A donor in a parabolic dot and a magnetic field

The confinement has ω_x = 0.5, ω_y = 0.5 and ω_z = 0.5, and B = 1 lies along z. In effective atomic units and without spin, H = ½(p + A)² + 0.125x² + 0.125y² + 0.125z² − 1/r, with A = (−½y, ½x, 0). Enclose E, the lowest level with L_z = m = −2 and even parity under z → −z, in the 3D continuum.

Bounds, including intermediate ones, are rounded outwards (lower ones down, upper ones up), and each ε up to which W ≥ 0 is proved is rounded down. Gaps and percentages come from the printed numbers.

In this sector H = H₀ − 1/r with H₀ = ½p² + 0.25ρ² + 0.125z² − 1, where ρ² = x² + y². Its transverse frequency is 0.7071. Its spectrum in the sector starts at E₀ = 3·0.7071 + 0.5·0.5 − 1 ≈ 1.371.

Dropping the harmonic terms leaves the Coulomb level n = 3, so E ≥ −1/18 − 1. By the diamagnetic inequality, 0.335(p + A)² − 1/r ≥ −0.5/0.67. The rest of H is at least 0.8073, so E ≥ 0.0610. The tangent 0.25ρ² ≥ 1.3374 − 1.78875/ρ² turns |m| = 2 into 0.65 and n into 1.65, so dropping the well in z, E ≥ 0.1537. Giving 0.1p² to the attraction puts its level n = 3 at −(1/18)/0.2. Then H₀ − 0.1p² starts at 2.3713·√0.8 − 1 ≥ 1.1209. Together, E ≥ 0.8431. From above, the trial function r² e^(−λr) with nℓ = 3d has ⟨H⟩ = 0.5λ² − (1/3)λ − 1 + 3.25/λ², and λ = 1.7 gives E ≤ 1.0030.

To prove E ≥ ε, show that H − ε has no negative eigenvalue. For a share t of the kinetic energy, write H − ε = [t(p² + λ²)/2 − 1/r] + W. The bracket is diagonal in the Sturmians, which are Coulomb functions with the common exponent λ and ⟨1/r⟩ = 1. Its entries are tλn − 1, with n = radial nodes + ℓ + 1, so only the first few are negative. If W ≥ 0, then W ≥ WP(PWP)⁻¹PW for any projector P (Aronszajn), and with P on a few Sturmians that leaves a finite matrix. For one function φ, with w = ⟨s, Wφ⟩ on each Sturmian s, the determinant changes sign, so that one negative eigenvalue is lifted, if ⟨φ, Wφ⟩ + Σw²/(tλn − 1) < 0. Sturmians left out of a table have w = 0.

Take t = 0.1582, λ = 2 and ε = 0.8592. Then H₀ − 0.0791p² starts at 2.3713·√0.8418 − 1 ≥ 1.1756. That is at least ε + tλ²/2 = 1.1756, so W ≥ 0. For the single Sturmian φ with nℓ = 3d,
  Wφ = [5.0508/r − 3.8592 + 0.25ρ² + 0.125z²]φ.
The table has each operator's element between s and φ at λ = 1. By scaling, w is their sum with the weights −3.8592/2 = −1.9296, 0.25/2³ = 0.03125 and 0.125/2³ = 0.015625, plus 5.0508 for s = φ.
s (nℓ) | overlap | ρ² | z² | w | tλn − 1 | w²/(tλn − 1)
3d | 3 | 36 | 6 | 0.4808 | −0.0508 | −4.551
4d | −√6/2 | −18√6 | −3√6 | 0.8706 | 0.2656 | 2.854
5d | 0 | 36√21/7 | 6√21/7 | 0.7979 | 0.582 | 1.094
5g | 0 | −30√7/7 | 30√7/7 | −0.1772 | 0.582 | 0.05395
6d | 0 | −9√14/7 | −3√14/14 | −0.1629 | 0.8984 | 0.02954
6g | 0 | 3√70/7 | −3√70/7 | 0.05603 | 0.8984 | 0.0035
The last column and ⟨φ, Wφ⟩ = 0.4808 add up to −0.035 < 0. That lifts the bracket's only negative entry, so E ≥ 0.8592.

Now P takes all Sturmians with n ≤ N. The upper bound is Rayleigh–Ritz's in the same shells, with its own λ, and both are checked in interval arithmetic.
N | functions | λ | t | lower | upper | gap/binding | seconds, given λ
3 | 1 | 1.9 | 0.168 | 0.859 | 1.01 | 0.30 | 0.01
4 | 2 | 2.5 | 0.1175 | 0.8604 | 0.903 | 0.084 | 0.01
5 | 4 | 2.1 | 0.1482 | 0.8617 | 0.877 | 0.030 | 0.01
7 | 9 | 2.1 | 0.1481 | 0.86213 | 0.8638 | 0.0033 | 0.01
9 | 16 | 3 | 0.0891 | 0.862240 | 0.862353 | 2.2e-4 | 0.02
12 | 30 | 4 | 0.05531 | 0.862239 | 0.8622571 | 3.6e-5 | 0.02
16 | 56 | 4 | 0.055 | 0.862255594 | 0.862255642 | 9.4e-8 | 0.01
λ and t are only roughly tuned in each row, so a row can do worse than an earlier bound. With E₀ ≈ 1.3713203436, the binding energy obeys 0.509064701 ≤ E₀ − E ≤ 0.509064750, and relative gaps use its lower end. The earlier lower bounds fall short of the best upper one by 377% (free atom), 157% (diamagnetic inequality), 139% (tangent), 3.8% (shared kinetic energy) and 0.60% (one-function projection).

Keeping only the lowest angular momenta, at N = 12 and the same λ, with t searched afresh:
max ℓ | its weight in ψ at N = 16 (uncertified) | lower | upper
2 | 0.99197 | 0.8612 | 0.8720
4 | 0.00795 | 0.862236 | 0.86244
6 | 7.3e-5 | 0.862236 | 0.8622595
8 | 6.6e-7 | 0.862239 | 0.8622571

At N = 12 and λ = 4, a small t leaves more Sturmians with tλn < 1, and a large t makes W ≥ 0 fail sooner:
t | 1/(tλ) | W ≥ 0 is proved up to ε = | lower
0.006 | 41.7 | 1.3161 | none found
0.01 | 25.0 | 1.2794 | none found
0.03 | 8.33 | 1.0954 | 0.862162
0.05531 | 4.52 | 0.8623 | 0.862239
0.11 | 2.27 | 0.3570 | 0.356

The best Ritz function's moments (uncertified), with the first trial's in brackets, are ⟨1/r⟩ ≈ 0.527 (0.567), ⟨ρ²⟩ ≈ 3.83 (4.15) and ⟨z²⟩ ≈ 0.843 (0.692).

Other levels, bounded the same way:
sector | level | lower | upper | level − E ≥ | ≤
m = 0, even in z | 1 | −0.14279 | −0.14269 | −1.00505 | −1.00494
m = 0, odd in z | 1 | 0.84798 | 0.84799 | −0.01428 | −0.01426
m = −1, even in z | 1 | 0.51421 | 0.51422 | −0.34805 | −0.34803

The sector's lowest level of H + gρ² is concave in g, and its slope is the mean ⟨ρ²⟩. So the chords between lower bounds at ±g and E ≤ 0.862255642 enclose that mean.
g | lower at g | lower at −g | mean ≥ | ≤
0.07 | 1.114885788 | 0.573863230 | 3.60 | 4.12
0.007 | 0.888891418 | 0.835270387 | 3.805 | 3.856
0.0008 | 0.865317106 | 0.859189519 | 3.8268 | 3.8327
The magnetic moment is −dE/dB = 1 − 0.25⟨ρ²⟩, so it lies between 0.0418 and 0.0433.